SU(4) electrons at fillings 1/5, 2/3 and 5/2 of the lowest Landau level, between two metal gates

Electrons with four degenerate flavours on the infinite plane are confined to the lowest Landau level, with ν particles per flux quantum. Lengths are in magnetic lengths ℓ, and energies in e²/ℓ. Metal planes lie at distance 6 on both sides. The pair potential is v(r) = Σⱼ (−1)ʲ/√(r² + 144j²), summed over all integers j, with transform v̂(k) = 2π tanh(6k)/k. We bound ε, the least interaction energy per particle less the uniform mean field, over all flavour states, in this projected model.

Bounds are rounded outwards: lower ones and their terms down, and upper ones (the trial states' energies) up. Gaps and percentages come from the printed numbers.

The guiding centres Rⱼ have a structure factor s = ⟨|Σⱼ exp(ik·Rⱼ)|²⟩/N ≥ 0, averaged over angles and without the mean density's peak. Write x = k² and [f] = ∫s f exp(−x/2) dx. A particle has on average aₘ = 2ν − 2(−1)ᵐ + [Lₘ] ≥ 0 partners of relative angular momentum m, with Laguerre's Lₘ(x). Swapping a pair's flavours gives −(−1)ᵐ, so the SU(4) generators' structure factor, also nonnegative, has moments [Lₘ]′ = 15/2 − (5/4)aₘ for even m and −15/2 + (3/4)aₘ for odd m. Pairs of holes can't be negative in number either, so aₘ ≥ 20 − 40/ν for odd m and 12 − 24/ν for even m. With U = v̂/(4π), ε = ε₀ + [U]/2, where ε₀ = −½∫U exp(−x/2) dx = −0.56941, rounded down. Since s ≥ 0, any W ≤ U has [W] ≤ [U], and any Y ≥ 0 has [Y] ≥ 0. A certificate is a W whose moment the constraints bound from below. Interval arithmetic proves each inequality for all x > 0.

ν = 1/5.
W = 0.41L₀ + 0.063L₁ = 0.473 − 0.063x ≤ U

x | 0.5 | 1 | 2.5 | 4 | 7 | 10 | 15
U | 0.7068 | 0.5000 | 0.3162 | 0.2500 | 0.1890 | 0.1581 | 0.1291
W | 0.4415 | 0.4100 | 0.3155 | 0.2210 | 0.0320 | −0.1570 | −0.4720

So [W] = 0.694 − 0.946ν + 0.41a₀ + 0.063a₁, and ε ≥ −0.56941 + 0.25240 = −0.31701.

ν = 2/3.
W = 0.289L₀ + 0.017L₁ = 0.306 − 0.017x ≤ U

x | 0.5 | 1 | 2 | 4 | 6 | 10 | 15
U | 0.7068 | 0.5000 | 0.3536 | 0.2500 | 0.2041 | 0.1581 | 0.1291
W | 0.2975 | 0.2890 | 0.2720 | 0.2380 | 0.2040 | 0.1360 | 0.0510

So [W] = 0.544 − 0.612ν + 0.289a₀ + 0.017a₁, and ε ≥ −0.5695 + 0.0680 = −0.5015.

ν = 5/2. No short certificate was found that gains much.

Upper bounds come from Hartree–Fock states with full flavours and one partly filled. Uniform occupation f of a flavour gives its particles fε₀. One crystal that converged poorly is left out.

State | ν = 1/5 | ν = 2/3 | ν = 5/2
uniform occupation | −0.1138 | −0.379 | −0.5124
stripes | −0.2311 (period 5) | −0.437 (period 4.3) | −0.5310 (period 4.1)
triangular Wigner crystal | −0.2652 | −0.450 (of holes) | −0.5328
triangular crystal of 2-particle bubbles | – | −0.432 (of holes) | −0.5313

Optimized lower bounds follow, first from the pair constraints up to a given m, and last with one group of them left out.

Constraints | ν = 1/5 | ν = 2/3 | ν = 5/2 | Time
s ≥ 0 alone | −0.5695 | −0.570 | −0.5695 | –
m ≤ 1 | −0.3165 | −0.502 | −0.5695 | 0.04 s
m ≤ 3 | −0.2879 | −0.502 | −0.5695 | 0.04 s
m ≤ 5 | −0.2812 | −0.501 | −0.5695 | 0.06 s
m ≤ 7 | −0.2800 | −0.501 | −0.5695 | 0.07 s
m ≤ 11 | −0.2800 | −0.501 | −0.5695 | 0.1 s
m ≤ 15 | −0.2799 | −0.501 | −0.5695 | 0.2 s
m ≤ 19 | −0.2798 | −0.501 | −0.5695 | 0.2 s
m ≤ 19 without aₘ ≥ 0 | −0.5695 | −0.570 | −0.5695 | –
m ≤ 19 without the flavour channel | −0.2798 | −0.501 | −0.5695 | –
m ≤ 19 without hole pairs | – | – | −0.5695 | –

With gaps relative to the best trial energy:
At ν = 1/5, −0.2798 ≤ ε ≤ −0.2652 (5.5%); at maximal polarization, the pair constraints of the one partly filled flavour give ε ≥ −0.2797.
At ν = 2/3, −0.501 ≤ ε ≤ −0.450 (11%); at maximal polarization, the pair constraints of the one partly filled flavour give ε ≥ −0.468.
At ν = 5/2, −0.5695 ≤ ε ≤ −0.5328 (6.9%); at maximal polarization, the pair constraints of the one partly filled flavour give ε ≥ −0.5436.

The first amplitudes at the relaxations' optima are uncertified, and 0 means under 0.0005. They're left out for ν = 5/2.

m | 0 | 1 | 2 | 3 | 4 | 5 | 6 | 7
pseudopotential Vₘ | 0.773 | 0.332 | 0.223 | 0.169 | 0.136 | 0.113 | 0.0968 | 0.0841
ν = 1/5: aₘ with pair constraints | 0 | 0 | 0 | 0 | 0 | 0 | 0 | 0
in the best trial state | 0 | 0.01 | 0 | 0.17 | 0 | 0.71 | 0 | 1.38
ν = 2/3: aₘ with pair constraints | 0 | 0 | 4.56 | 1.26 | 0 | 0 | 0 | 1.56
in the best trial state | 0 | 2.14 | 0 | 2.70 | 0 | 3.04 | 0 | 2.76